A one-dimensional cluster A₅B with contact forces

The real line holds five bosons A of mass 1 and one particle B of mass 1. H = Σpᵢ²/2mᵢ + Σgᵢⱼδ(xᵢ − xⱼ) over 15 pairs (ħ = 1), where g(AA) = −1 and g(AB) = −2. Is A₅B stable, and where is the bottom E of its spectrum?

Decimal bounds, including those on the margin of stability, are rounded outwards (lower ones down, upper ones up). Percentages come from the printed bounds.

A pair of reduced mass μ has the cusp exp(−κ|x|), with κ = −μg: κ(AA) = 1 × 1/2 = 1/2 and κ(AB) = 2 × 1/2 = 1. So A₂ is bound at −½ × 1/2 × 1 = −1/4 and AB is bound at −½ × 1 × 2 = −1.

Hall–Post: the internal kinetic energy is the sum of the pairs' relative ones with weights (mᵢ + mⱼ)/6, and each weight divides that pair's energy. That gives E ≥ −10 × (1/4)/(1/3) − 5 × 1/(1/3) = −45/2 = −22.5000.

Barta: E is at least the least Hψ/ψ of any positive ψ. The product ψ of the 15 cusps cancels every δ, and decays in each gap at the rate a = Σκ of the pairs spanning it. With vᵢ = −∂ᵢ ln ψ/mᵢ, the three orderings up to reflection have
ordering | a | v | Hψ/ψ = −Σ½mv² | probability
AAAAAB | 3, 5, 6, 6, 5 | −3, −2, −1, 0, 1, 5 | −9/2 − 2 − 1/2 − 1/2 − 25/2 = −20 | 3/14
AAAABA | 3, 5, 6, 6, 3 | −3, −2, −1, 0, 3, 3 | −9/2 − 2 − 1/2 − 9/2 − 9/2 = −16 | 5/14
AAABAA | 3, 5, 6, 5, 3 | −3, −2, −1, 1, 2, 3 | −9/2 − 2 − 1/2 − 1/2 − 2 − 9/2 = −14 | 3/7
The least value, in AAAAAB, proves E ≥ −20. The probabilities go as 1/Πa, and averaging gives E ≤ −16.

The v need not be a gradient. Squaring ∂ᵢ + mᵢvᵢ proves E ≥ −max Σ½mv² whenever the separation speeds of two neighbours, before and after their exchange, add up to at least −2g: 2 for AA and 4 for AB. The optimum rounds to this, with v reversed and negated in mirror images.
ordering | v | Σ½mv²
AAAAAB | −2.86, −1.86, −0.86, 0.14, 1.14, 4.32 | 16.1802
AAAABA | −3, −2, −1, 0, 2.59, 3.41 | 16.1681
AAABAA | −3.14, −2.14, −1.14, 0.86, 2.27, 3.27 | 16.1621
In AAABAA, for instance, AA has 2 × 1 = 2, AB has 2 + 2 = 4 with AABAAA and BA has 1.41 + 2.59 = 4 with AAAABA. Hence E ≥ −16.1802.

For an upper bound, let the rate in a gap depend freely on the two groups that it separates: a = 3.1 for A–A₄B, 4.5 for B–A₅, 5.2 for A₂–A₃B, 5.8 for AB–A₄ and 6.1 for A₃–A₂B.
ordering | probability | v | Σ½mv² | contacts Σga
AAAAAB | 0.2457 | −3.1, −2.1, −0.9, 0.3, 1.3, 4.5 | 18.43 | −3.1 − 5.2 − 6.1 − 5.8 − 9 = −29.2
AAAABA | 0.3566 | −3.1, −2.1, −0.9, 0.3, 2.7, 3.1 | 15.91 | −3.1 − 5.2 − 6.1 − 11.6 − 6.2 = −32.2
AAABAA | 0.3977 | −3.1, −2.1, −0.9, 0.9, 2.1, 3.1 | 14.83 | −3.1 − 5.2 − 12.2 − 10.4 − 3.1 = −34
The unrounded entries give E ≤ −16.0794, and sums of 3, 8 and 24 such functions, which lack in–out correlation between identical particles, give −16.0902, −16.0956 and −16.0973 (0.99 s).

Against E ≤ −16.0973, relative gaps are 40% for Hall–Post, 24% for Barta and 0.45% for the unrounded v, whose bound is −16.1692 (20 ms). Uncertified, the optimum's multipliers (and the trial state) give probability 0.377 (0.398) to AAABAA, 0.348 (0.353) to AAAABA and 0.275 (0.249) to AAAAAB, while ⟨δ⟩ is 1.44 (1.46) for AA and 1.79 (1.76) for AB.

The same bound on the fragments gives thresholds of at least −10.2092 for A + A₄B, at least −6.1100 for A₂ + A₃B, −5 for B + A₅, at least −3.8728 for A₃ + A₂B and −7/2 for AB + A₄. So A₅B is stable, by at least 5.8881, or about 37% of |E|.